Boundary terms in a cluster bound for the Hubbard model on the diamond chain with flux π at n = 1/3

Spin-½ electrons move on an infinite one-dimensional lattice with sites A, B and C in each cell. Each cell's bonds, with the far end's cell offset in brackets, are A–B, A–C, B–A(1), with t = 1; C–A(1), with t = −1. Coordination numbers are 4 for A, and 2 for B and C.

  H = −Σ_bonds t T_ij + Σ_sites U d_i,

with T_ij = Σ_σ (c†_iσ c_jσ + h.c.), n_i = n_i↑ + n_i↓ and d_i = n_i↑ n_i↓. Here U = 6. There are n = 1/3 electrons per site, or 1 per cell, and e is the ground-state energy per site.

Take the cluster A0 B0 C0 A1 B1 C1, with sites numbered 1 to 6 in that order. Sites are named by position, so B1 is site B of cell 1. Which equalities between the means of equivalent operators raise its lower bound on e most, starting from equal weights?

Bounds are rounded outwards (lower ones down, upper ones up). Gaps and percentages come from the printed numbers.

Averaging a ground state over the lattice's symmetries keeps its energy and gives equivalent terms equal means. The equivalent sites are B ~ C. Symmetries may change signs of c, so within a type a hopping on a bond of opposite t counts with a minus sign. So if a cluster operator h has the same total coefficient, for each type of term, as one cell of H − μ Σ n_i, then 3e − μ = ⟨h⟩, which is at least the lowest level λ of h over all sectors of particle number and Sᶻ. Each bound has its own best μ, and a cluster's means refer to a mixture of the lowest states of h with the right density. The cluster has the bonds 12 13 24 34 45 46. Equal weights give
  h = −(2/3)(T_12 + T_13 + T_24 + T_45 + T_46) + (2/3) T_34 + 3(d_1 + d_2 + d_3 + d_4 + d_5 + d_6) − μ[0.5(n_1 + n_2 + n_3 + n_4 + n_5 + n_6)],
and e ≥ −0.758715 at μ ≈ −1.38. The largest sector has 400 states. Some of the means that should agree are (uncertified)
  T_12 0.707, T_13 0.707, T_24 0.500, −T_34 0.500, T_45 0.500, T_46 0.500;
  n_2 0.375, n_3 0.375, n_5 0.125, n_6 0.125.

Upper bounds come from trial states. Uncorrelated sites, filled at random so as to minimize just the on-site terms, have energy 0. A Hartree–Fock state (local spins up to 0.25, a net spin of 0.17 per site) gives e ≤ −0.666666. A matrix-product state of bond dimension 4 gives e ≤ −0.666666, with Sᶻ = 1/2 per cell. A gap is the distance from a lower bound to −0.666666, relative to the energy 0.666666 gained over the uncorrelated sites.

If operators F and G are equivalent in the lattice, a multiple of F − G may be added to h, and the best one forces ⟨F⟩ = ⟨G⟩. The sign changes can also make a mean vanish. Such operators are left out here, although forcing them to zero may gain more than any of these relations. We write Y_ij = Σ_σ (c†_iσ c_jσ + h.c.)(n_i,−σ − n_j,−σ)². For the five types of operator whose means disagree most, among simple ones on up to three orbitals, imposing just the most violated relation gives
  n_4 T_56 + n_4 T_23, with mean 0.250: e ≥ −0.730660;
  n_3 T_24 − n_5 T_46, with mean 0.250: e ≥ −0.729184;
  n_3 − n_5, with mean 0.250: e ≥ −0.741349;
  T_13 − T_24, with mean 0.207: e ≥ −0.752382;
  n_3 T_56 + n_6 T_23, with mean 0.126: e ≥ −0.740216.
Each step below makes such trials and keeps the best, reoptimizing all coefficients. An arrow is a translation, and ~ another symmetry.
step | F | G | their sites | ⟨F⟩, ⟨G⟩ before | both after | lower bound | its rise as a share of the starting gap
1 | n_3 T_24 | n_5 T_46 | C0 B0 A1 ~ B1 A1 C1 | 0.250, 0.000 | 0.125 | −0.729184 | 32%
2 | n_4 T_56 | n_1 T_23 | A1 B1 C1 → A0 B0 C0 | 0.136, −0.074 | −0.009 | −0.701765 | 30%
3 | n_4 T_12 | n_1 T_24 | A1 A0 B0 ~ A0 B0 A1 | 0.410, 0.080 | 0.231 | −0.689183 | 14%
4 | n_4 T_13 | −n_1 T_34 | A1 A0 C0 ~ A0 C0 A1 | 0.311, 0.145 | 0.197 | −0.680142 | 10%
5 | −n_2 T_34 | n_6 T_45 | B0 C0 A1 ~ C1 A1 B1 | 0.151, 0.079 | 0.122 | −0.677053 | 3.4%
6 | T_46 | T_12 | A1 C1 ~ A0 B0 | 0.574, 0.488 | 0.542 | −0.676769 | 0.3%
7 | T_45 | −T_34 | A1 B1 ~ C0 A1 | 0.563, 0.433 | 0.524 | −0.674899 | 2.0%
8 | n_2 T_56 | −n_6 T_23 | B0 B1 C1 ~ C1 B0 C0 | 0.033, −0.050 | −0.003 | −0.673511 | 1.5%
9 | n_2 | n_6 | B0 ~ C1 | 0.285, 0.220 | 0.244 | −0.670777 | 3.0%
10 | n_3 T_56 | −n_5 T_23 | C0 B1 C1 ~ B1 B0 C0 | 0.005, −0.045 | −0.018 | −0.669141 | 1.8%
11 | −Y_34 | Y_12 | C0 A1 ~ A0 B0 | 0.033, 0.00007 | 0.007 | −0.667803 | 1.5%
12 | Y_24 | Y_13 | B0 A1 ~ A0 C0 | 0.017, −0.0004 | 0.004 | −0.666974 | 0.9%

At step 2 the largest mismatch, 0.413 between T_45 and T_13, would have gained 0.008534, against 0.027419 for the one kept. Steps 1, 2, 3, 4, 5, 8, 10, 11 and 12 bring in operators that h did not contain. Rounded to three decimals, the final certificate, at μ = −1.431, adds to h
  0.428(n_3 T_24 − n_5 T_46) + 0.352(n_4 T_56 − n_1 T_23) + 0.249(n_4 T_12 − n_1 T_24) + 0.109(n_4 T_13 + n_1 T_34) + 0.194(−n_2 T_34 − n_6 T_45) + 0.099(T_46 − T_12) + 0.021(T_45 + T_34) + 0.297(n_2 T_56 + n_6 T_23) + 0.159(n_2 − n_6) + 0.294(n_3 T_56 + n_5 T_23) + 0.319(−Y_34 − Y_12) + 0.284(Y_24 − Y_13).
With 0, 1, 2, … electrons the lowest levels are about 0.00, −0.570, −0.570, −0.570, −0.46, 0.17, 1.47, 3.15, 5.94, 10.35, 14.66, 19.98, 26.59. The proved minimum gives e ≥ [−0.570209 − 1.431]/3 ≥ −0.667070. A separate certificate, not shown, has less rounded coefficients, and its own minimum over all particle numbers gives −0.666974.

Optimizing the weights of H's terms imposes 13 relations and gives −0.666667. Whole families, with S_i the spin at i, P_ij = c†_i↑ c†_i↓ c_j↓ c_j↑ + h.c., X_ij = Σ_σ (c†_iσ c_jσ + h.c.) n_i,−σ, S_ij = ½ c†_i σ c_j + h.c. (σ being the Pauli matrices) and R_kij = c†_k↑ c†_k↓ (c_i↓ c_j↑ + c_j↓ c_i↑) + h.c., add next to nothing to that. The trials were of T_ij, n_i n_j, S_i·S_j, P_ij, X_ij, Y_ij, n_i d_j, d_i d_j, n_k T_ij, S_k·S_ij, R_kij, d_k T_ij, n_k n_i n_j, n_k S_i·S_j and d_k S_i·S_j, each alone, and of those on two orbitals together.

Result: −0.666667 ≤ e ≤ −0.666666, so the bounds meet to within a few units of the last digit. The lower bound comes from optimizing the weights of H's terms, by a separate certificate that is not shown.